Binary alloy on the hcp lattice, with V₁, V₁′, V₄ and W

The infinite hcp lattice consists of the integer points (x, y, z) with x − y ≡ 0 mod 3 for even z and x − y ≡ 1 mod 3 for odd z, with metric R² = x² + xy + y² + 2z². Each site has an occupation n = 0 or 1, and H = Σ V nᵢnⱼ + Σ W nᵢnⱼnₖ, counting each pair once, with couplings labelled by symmetry class. A solute atom has n = 1, and a host atom n = 0. W acts on every image of the equilateral triangle (0,0,0), (1,1,0), (−1,2,0) (1 per site).

class | R² | example | pairs per site
1 | 3 | (0,0,0) to (1,1,0), Δz = 0 | 3
1′ | 3 | (0,0,0) to (1,0,1), Δz = ±1 | 3
4 | 9 | (0,0,0) to (2,1,1), Δz = ±1 | 6

Bound the least energy per site E₀ at each concentration θ from 0 to 1, for (V₁, V₁′, V₄, W) = (20, 20, 2, 9) and (10, −10, 4, −1).

With spatial averages θ = ⟨n⟩, P = ⟨nᵢnⱼ⟩ and T = ⟨nᵢnⱼnₖ⟩, the energy per site is E = 3V₁P₁ + 3V₁′P₁′ + 6V₄P₄ + WT. An inequality that holds in every state of a small cluster can be averaged over all the cluster's symmetry images. That makes it a linear constraint on these moments in any configuration, periodic or not. Below, a, b, c, … are the values on a cluster's sites, in order, and brackets give the classes of their pairs. Coexisting domains of two structures attain the chord between their points (θ, E). Kanamori's method proves a chord to be E₀ by writing E minus the chord as a sum of nonnegative terms.

For (20, 20, 2, 9), E = 60P₁ + 60P₁′ + 12P₄ + 9T. A search of periodic cells suggests these structures, with moments (θ, P₁, P₁′, P₄, T):
I: the pure host; (0, 0, 0, 0, 0); E = 0
II: solute atoms only at (0,0,0), (0,2,1), with periods (0,0,2), (2,2,0), (−2,4,0) (8-site cell, D0₁₉ order); (1/4, 0, 0, 0, 0); E = 0
III: solute atoms only where x + y ≡ 0 mod 2 (4-site cell, B19 order); (1/2, 1/6, 1/6, 1/6, 0); E = 22
IV: host atoms only where x + y ≡ 0 mod 3 (6-site cell, space group Cmcm); (2/3, 1/3, 4/9, 4/9, 0); E = 52
V: host atoms only at (0,0,0), (0,2,1), with periods (0,0,2), (2,2,0), (−2,4,0) (8-site cell, D0₁₉ order); (3/4, 1/2, 1/2, 1/2, 1/4); E = 273/4
VI: the pure solute; (1, 1, 1, 1, 1); E = 141

Chord I–II is exact, as E = 60P₁ + 60P₁′ + 12P₄ + 9T ≥ 0.
On the rhombus a (0,0,0), b (1,1,0), c (0,−1,1), d (1,0,1) [ab, cd in class 1; ac, ad, bd in 1′; bc in 4], the integer N = a+b+c+d has ⟨N⟩ = 4θ and ⟨N²⟩ = 4θ + 4P₁ + 6P₁′ + 2P₄, so (N−1)(N−2) ≥ 0 gives L₁ = 1 − 4θ + 2P₁ + 3P₁′ + P₄ ≥ 0.
On the tetrahedron a (0,0,0), b (1,1,0), c (−1,2,0), d (0,−1,1) [ab, ac, bc in 1; ad in 1′; bd, cd in 4], N = a+b+c+d has ⟨N⟩ = 4θ and ⟨N²⟩ = 4θ + 6P₁ + 2P₁′ + 4P₄, so (N−1)(N−2) ≥ 0 gives L₂ = 1 − 4θ + 3P₁ + P₁′ + 2P₄ ≥ 0.
On the regular tetrahedron a (2,−1,0), b (0,0,0), c (1,1,0), d (1,0,1) [ab, ac, bc in 1; ad, bd, cd in 1′], N = a+b+c+d has ⟨N⟩ = 4θ and ⟨N²⟩ = 4θ + 6P₁ + 6P₁′, so (N−1)(N−2) ≥ 0 gives L₃ = 1 − 4θ + 3P₁ + 3P₁′ ≥ 0.
Chord II–III is exact, as E − (88θ − 22) = 6L₁ + 3L₂ + 13L₃ + 9T ≥ 0.
On (0,0,0), (1,1,0), (−1,2,0) [all pairs in class 1], (a+b+c−1)(a+b+c−2) ≥ 0 gives L₄ = 1 − 3θ + 3P₁ ≥ 0.
On the sites of L₃, N = a+b+c+d has ⟨N⟩ = 4θ and ⟨N²⟩ = 4θ + 6P₁ + 6P₁′, so (N−2)(N−3) ≥ 0 gives L₅ = 3 − 8θ + 3P₁ + 3P₁′ ≥ 0.
On the tetrahedron a (0,0,0), b (1,1,0), c (−1,2,0), d (0,−1,1) [ad in 1′; bd, cd in 4; abc in T], L₆ = ⟨abcd + a(1−b)(1−c)(1−d) + (1−a)(1−c)(1−d) + (1−a)(1−b)(1−d)⟩ = 2 − 5θ + P₁′ + 2P₄ + T ≥ 0.
Chord III–IV is exact, as E − (180θ − 68) = 2L₄ + 18L₅ + 6L₆ + 3T ≥ 0.
On (0,0,0), (1,1,0) [in class 1], L₇ = ⟨(1−a)(1−b)⟩ = 1 − 2θ + P₁ ≥ 0.
On (0,0,0), (1,1,0), (−1,2,0) [all pairs in class 1; abc in T], ⟨a(1−b)(1−c) + b(1−a)(1−c) + c(1−a)(1−b)⟩ = 3θ − 6P₁ + 3T, so L₈ = θ − 2P₁ + T ≥ 0.
Chord IV–V is exact, as E − (195θ − 78) = 18L₅ + 6L₆ + 12L₇ + 3L₈ ≥ 0.
On (0,0,0), (2,1,1) [in class 4], L₉ = ⟨(1−a)(1−b)⟩ = 1 − 2θ + P₄ ≥ 0.
On (0,0,0), (1,0,1) [in class 1′], L₁₀ = ⟨(1−a)(1−b)⟩ = 1 − 2θ + P₁′ ≥ 0.
Chord V–VI is exact, as E − (291θ − 150) = 78L₇ + 9L₈ + 12L₉ + 60L₁₀ ≥ 0.

The formation energies E − 141θ are −141/4 (II), −97/2 (III), −42 (IV) and −75/2 (V). A linear program at fixed θ also bounds E₀, starting from the range that the one-site moment leaves each term alone (Fréchet's inequalities). The table gives its bound at the θ of II, III, IV and V as larger clusters are admitted, and the worst gap there, relative to the 97/8 by which III beats a random arrangement with the same θ, which has E = 273/8.

θ | 1/4 | 1/2 | 2/3 | 3/4 | gap
each term alone (Fréchet) | 0 | 0 | 44 | 273/4 | 181%
plus L on ≤ 3 sites | 0 | 10 | 44 | 273/4 | 99%
plus L on ≤ 4 sites | 0 | 22 | 52 | 273/4 | 0

For (10, −10, 4, −1), E = 30P₁ − 30P₁′ + 24P₄ − T. The candidates are:
I: θ = 0, E = 0
VII: solute atoms only at (2,−1,0), (0,0,0), (4,1,0), (0,−1,1), (1,0,1), (5,1,1), with periods (0,0,2), (3,3,0), (−3,6,0) (18-site cell, space group P6₃/mmc); (1/3, 1/9, 2/9, 0, 1/9); E = −31/9
VIII: solute atoms only where 2x − 4y + 7z ≡ 0, 1, 2, 3, 6, 11 mod 14 (14-site cell, space group P6₃/m); (3/7, 1/7, 2/7, 1/14, 1/7); E = −19/7
IX: solute atoms only where y ≡ 0, 1 mod 4 (8-site cell, space group Pbcm); (1/2, 1/6, 1/3, 1/6, 0); E = −1
X: host atoms only where 2x − 4y + 7z ≡ 0, 1, 2, 3, 6, 11 mod 14 (14-site cell, space group P6₃/m); (4/7, 2/7, 3/7, 3/14, 0); E = 6/7
XI: host atoms only at (2,−1,0), (0,0,0), (4,1,0), (0,−1,1), (1,0,1), (5,1,1), with periods (0,0,2), (3,3,0), (−3,6,0) (18-site cell, space group P6₃/mmc); (2/3, 4/9, 5/9, 1/3, 2/9); E = 40/9
VI: θ = 1, E = 23

On (0,0,0), (1,1,0), (1,0,1) [ab in 1; ac, bc in 1′], (a+b−c)(a+b−c−1) ≥ 0 gives L₁₁ = θ + P₁ − 2P₁′ ≥ 0.
On the sites of L₈, ⟨ab(1−c) + ac(1−b) + bc(1−a)⟩ = 3P₁ − 3T, so L₁₂ = P₁ − T ≥ 0.
On the sites of L₃, N = a+b+c−d has ⟨N⟩ = 2θ and ⟨N²⟩ = 4θ + 6P₁ − 6P₁′, so N(N−1) ≥ 0 gives L₁₃ = θ + 3P₁ − 3P₁′ ≥ 0.
Chord I–VII is exact, as E + (31/3)θ = L₁₁ + L₁₂ + (28/3)L₁₃ + 24P₄ ≥ 0.
On a (0,0,0), b (−1,2,0), c (0,3,0), d (1,0,1), e (−1,1,1), f (2,1,1), add these lines, whose means follow the arrows:
  −2(c + f) → −4θ
  3(ab + de) → 6P₁
  −2(ad + ae + be) → −6P₁′
  2(af + bf + cd + ce) → 8P₄
  2cf − 2bd → 0, in a further class 2, with R² = 6
Over 2⁶ states the least sum is −2, so L₁₄ = 1 − 2θ + 3P₁ − 3P₁′ + 4P₄ ≥ 0.
Chord VII–VIII is exact, as E − ((23/3)θ − 6) = L₁₁ + L₁₂ + (10/3)L₁₃ + 6L₁₄ ≥ 0.
On (0,0,0), (−1,2,0), (2,1,1) [ab in 1; ac, bc in 4], (a+b+c−1)(a+b+c−2) ≥ 0 gives L₁₅ = 1 − 3θ + P₁ + 2P₄ ≥ 0.
On the sites of L₈, L₁₆ = ⟨(1−a)(1−b)(1−c)⟩ = 1 − 3θ + 3P₁ − T ≥ 0.
Chord VIII–IX is exact, as E − (24θ − 13) = 15L₁₁ + 12L₁₅ + L₁₆ ≥ 0.
On a (1,−2,0), b (2,−1,0), c (0,0,0), d (3,0,0), e (1,1,0), f (−1,2,0), g (2,2,0), k (0,3,0), l (2,−2,1), m (0,−1,1), o (3,−1,1), p (1,0,1), r (−1,1,1), s (2,1,1), t (0,2,1), u (1,3,1), add:
  2(b + c + s + t) − 3(d + f + o + r) − 4(a + g + k + l + m + u) − 6(e + p) → −40θ
  2(ab + ac + de + dg + ef + eg + ek + fk + gk + lm + lo + lp + mp + mr + op + pr + su + tu) + bd + cf + os + rt → 40P₁
  −2(bl + bp + cm + cp + do + es + et + fr + gs + kt) − 3(bo + cr + ds + ft) → −32P₁′
  2(ao + ar + br + co + dt + du + el + em + fs + fu + gp + kp) → 24P₄
  −2(abc + stu) → −4T
Over 2¹⁶ states the least sum is −20, so L₁₇ = 5 − 10θ + 10P₁ − 8P₁′ + 6P₄ − T ≥ 0.
Chord IX–X is exact, as E − (26θ − 14) = 11L₁₁ + 9L₁₅ + L₁₇ ≥ 0.
On the sites of L₃, N = a+b+c−d has ⟨N⟩ = 2θ and ⟨N²⟩ = 4θ + 6P₁ − 6P₁′, so (N−1)(N−2) ≥ 0 gives L₁₈ = 1 − θ + 3P₁ − 3P₁′ ≥ 0.
On a (2,−1,0), b (0,0,0), c (−1,2,0), d (0,3,0), e (1,0,1), f (−1,1,1), g (2,1,1), k (0,2,1), add:
  −(b + c + e + f + k) − 2(a + d) − 4g → −13θ
  3bc + 2(ef + fk) + ek → 8P₁
  −(be + ck) − 2(bf + cf) → −6P₁′
  2(bg + cg) + af + ak + de + df → 8P₄
  ag + dg − (bk + ce) → 0, in class 2
  −efk → −T
Over 2⁸ states the least sum is −6, so L₁₉ = 6 − 13θ + 8P₁ − 6P₁′ + 8P₄ − T ≥ 0.
Chord X–XI is exact, as E − ((113/3)θ − 62/3) = 2L₈ + 2L₁₁ + (8/3)L₁₈ + 3L₁₉ ≥ 0.
On the tetrahedron a (0,0,0), b (1,1,0), c (−1,2,0), d (0,−1,1) [bc in 1; ad in 1′; bd, cd in 4; abc in T], L₂₀ = ⟨a(1−c)(1−d) + a(1−b)(1−d) + bcd(1−a) + (1−a)(1−b)(1−c)(1−d)⟩ = 1 − 2θ + P₁ − P₁′ + 2P₄ − T ≥ 0.
Chord XI–VI is exact, as E − ((167/3)θ − 98/3) = 22L₉ + (29/3)L₁₈ + L₂₀ ≥ 0.
The formation energies E − 23θ are −100/9 (VII), −88/7 (VIII), −25/2 (IX), −86/7 (X) and −98/9 (XI).

The searches whose results were kept took 3 s.